Gap of a deformed AKLT model on a decorated honeycomb lattice

Put a spin 3/2 on each vertex of degree 3 of the honeycomb lattice (the hubs), and 5 spins 1 along each edge. Ω is the valence-bond state with one spin-½ singlet on each bond, and with its amplitudes multiplied by √2/2 for each spin 1 in the state Sᶻ = 0. H sums, over neighbouring pairs, the projector on their states that never occur in Ω, which is its unique ground state. Bound the gap Δ on all large tori.

All bounds and ranges are rounded outwards (lower limits down, upper ones up). The percentage width comes from the printed bounds.

A star is a hub with ℓ sites on each leg. Its zero-energy states are labelled by a free spin ½ at the end of each leg. Their Gram matrix is the hub's symmetrizer, with each site multiplying its leg's σᶻ by −3/5 and σˣ, σʸ by −1/5. Normalized to mean 1, it has the eigenvalues
ℓ = 1: 64/75 (×4), 14/15 (×2), 34/25 (×2)
ℓ = 2: 1792/1875 (×4), 1798/1875 (×2), 706/625 (×2)

Neighbouring stars share 2ℓ − 5 sites. Let δ be the cosine of the least nonzero angle between their zero-energy spaces, which such Gram matrices determine. The projectors P on the stars' excited states obey {P,P′} ≥ −δ(P + P′), and other pairs commute. So ΣP has a gap of at least 1 − 3δ:
ℓ | shared sites b | (3/5)ᵇ, for comparison | δ ≤ | 1 − 3δ ≥ | seconds, including any work on the star's gap below
3 | 1 | 0.600 | 0.601 | −0.803 | 0.03
4 | 3 | 0.216 | 0.217 | 0.349 | 0.1
5 | 5 | 0.0778 | 0.0778 | 0.766 | 0.1

The star with ℓ = 1 can be diagonalized. Its lowest sectors:
Sᶻ | states | zero modes | next level ≥
1/2 | 22 | 3 | 0.4408
3/2 | 17 | 1 | 0.2949
5/2 | 10 | 0 | 0.1335
7/2 | 4 | 0 | 0.8571
Longer legs are glued on one at a time, each sharing one site with the star. Parts with gaps e and e′, whose zero-energy spaces meet at cosine d, have a joint gap of at least [e + e′ − √((e − e′)² + 4ee′d²)]/2. A star's terms add up to at least eP, and no bond lies in more than two stars, so H ≥ (e/2)ΣP.
For ℓ = 4, a leg has e′ ≥ 0.3527. The steps have d ≤ 0.596, 0.588, 0.591 and leave e ≥ 0.0735, 0.0444, 0.0275. So Δ ≥ 0.0275 × 0.349/2 ≥ 0.00479.
For ℓ = 5, a leg has e′ ≥ 0.2733. The steps have d ≤ 0.602, 0.592, 0.597 and leave e ≥ 0.0688, 0.0404, 0.0245. So Δ ≥ 0.0245 × 0.766/2 ≥ 0.00938.

Upper bound. Act on Ω with Σ(−1)ⁱuᵢOᵢ over the spins 1 of one edge, which by symmetry gives a state orthogonal to it. On that edge and its two hubs, Ω is an unknown mixture within 9 zero-energy states, so the trial energy lies between the extreme eigenvalues of a problem of that size:
O | u | trial energy
Sᶻ | 1, 1, 1, 1, 1 | 0.145 to 0.192
Sᶻ | 4, 2, 5, 2, 4 | 0.143 to 0.191
S⁺ | 1, 1, 1, 1, 1 | 0.59 to 0.63
S⁺ | 4, 4, 5, 4, 4 | 0.59 to 0.627

So the model is gapped, with 0.00938 ≤ Δ ≤ 0.191, a width of 95% of the upper bound.